Three different atoms in a one-dimensional trap

Atoms A, B and C of masses 3, 2 and 1 move on a continuous line, each in a harmonic trap with ħ = ω = 1. Pairs repel by gδ(x − x′), with g(AB) = 5, g(AC) = 2 and g(BC) = 0.5. E is the second level of odd parity of the internal motion, without the centre of mass's ½.

Bounds are rounded outwards (lower ones down, upper ones up). Gaps come from the printed numbers.

In mass-scaled coordinates this is a plane oscillator, where a pair of reduced mass μ makes a δ line of strength γ = g√μ: 5√(6/5) = 5.4772 for AB, 2√(3/4) = 1.7321 for AC and 0.5√(2/3) = 0.40825 for BC. Each ordering fills a wedge of angle φ, with cos²φ = (6/5) × (3/4)/3² = 1/10 (71.57°) for BAC, cos²φ = (6/5) × (2/3)/2² = 1/5 (63.43°) for ABC and cos²φ = (3/4) × (2/3)/1² = 1/2 (45.00°) for ACB. Free levels are 2, 2, 4, 4, 4, 4, 6, 6, …, and hard cores on all three pairs give 1 + 180°/63.43° in ABC, so 2 ≤ E ≤ 3.838.

In the free states with (1, 0) and (0, 1) quanta along and across AB, √π V = 5.4772 × [[1, 0], [0, 0]] + 1.7321 × [[1/10, 3/10], [3/10, 9/10]] + 0.40825 × [[1/5, −2/5], [−2/5, 4/5]] ≈ [[5.732, 0.356], [0.356, 1.885]], with eigenvalues 1.852 and 5.765, so first order estimates 2 + 5.765/√π = 5.253, beyond even the hard-core value.

Weinstein weakens each line by letting it act on only n Hermite modes. With G their free resolvent, each negative eigenvalue of 1/γ + G(ε) is a level lifted above ε. Take ε = 3.02 and the mode x exp(−x²/2), which leaves 1.52 for the motion across. On one line G = Γ(−0.51)/2Γ(−0.01) = 0.017623. Between lines whose directions differ by θ, √π G = Σⱼ C(2j, j) 4⁻ʲ cos²ʲ⁻¹θ (cos²θ − 2j sin²θ)/(2j + 2 − ε):
AB and AC, θ = 71.57°: √(1/10) × [−1/1.02 − (17/20)/0.98 − (21/160)/2.98 − (53/3200)/4.98 − 0.00194/6.98 + …], so the whole series gives G = −0.338165
AB and BC, θ = 63.43°: √(1/5) × [−1/1.02 − (7/10)/0.98 − (9/40)/2.98 − (23/400)/4.98 − (217/16000)/6.98 + …], so G = −0.450149
AC and BC, θ = 180° − 45.00°: −√(1/2) × [−1/1.02 − (1/4)/0.98 − (9/32)/2.98 − (25/128)/4.98 − (245/2048)/6.98 + …], so G = 0.558747.
On AB, AC and BC, 1/γ + G = [[0.182574 + 0.017623, −0.338165, −0.450149], [−0.338165, 0.577350 + 0.017623, 0.558747], [−0.450149, 0.558747, 2.449490 + 0.017623]], with eigenvalues −0.00084, 0.533 and 2.73. Of two free levels under 3.02, one can stay, so E ≥ 3.02. At 3.07, [[0.244, −0.338, −0.449], [−0.338, 0.638, 0.547], [−0.449, 0.547, 2.510]] lifts zero of two, too few.

Rayleigh–Ritz with polynomials in each wedge's polar coordinates gives upper bounds. Gaps are relative to the shift from 2, about 1.04.
n | trial functions | lower | upper | gap | time
1 | 6 | 3.02 | 3.40 | 37% | 0.12 s
2 | 18 | 3.0388 | 3.0452 | 0.62% | 0.13 s
4 | 60 | 3.04038 | 3.04062 | 0.023% | 0.15 s
8 | 126 | 3.040575 | 3.040608 | 0.0032% | 0.23 s
16 | 270 | 3.0406022 | 3.0406074 | 0.00050% | 0.48 s
32 | 432 | 3.04060649 | 3.04060736 | 8.4×10⁻⁵% | 1.2 s
So 3.04060649 ≤ E ≤ 3.04060736. Eight modes give 2.694 without AB (whose trial ⟨V⟩ is 0.179), 2.909 without AC (whose trial ⟨V⟩ is 0.145) and 3.031 without BC (whose trial ⟨V⟩ is 0.012).

The same methods enclose the other low levels of this symmetry.
level | free | bounds (lower at n = 8) | all cores hard
lowest | 2 | [2.647511, 2.647532] | 1 + 180°/71.57° ≈ 3.515 in BAC
third | 4 | [4.139509, 4.139512] | 1 + 180°/45.00° ≈ 5.000 in ACB
fourth | 4 | [4.587126, 4.587188] | 3 + 180°/71.57° ≈ 5.515 in BAC
fifth | 4 | [4.97620, 4.97633] | 3 + 180°/63.43° ≈ 5.838 in ABC
sixth | 4 | [5.233370, 5.233372] | 1 + 360°/71.57° ≈ 6.030 in BAC

Scaling all couplings:
g(AB), g(AC), g(BC) | lower at n = 16 | upper
0.5, 0.2, 0.05 | 2.2710566 | 2.2710568
2.5, 1, 0.25 | 2.7900704 | 2.7900727
10, 4, 1 | 3.2427981 | 3.2428064
50, 20, 5 | 3.590790 | 3.590803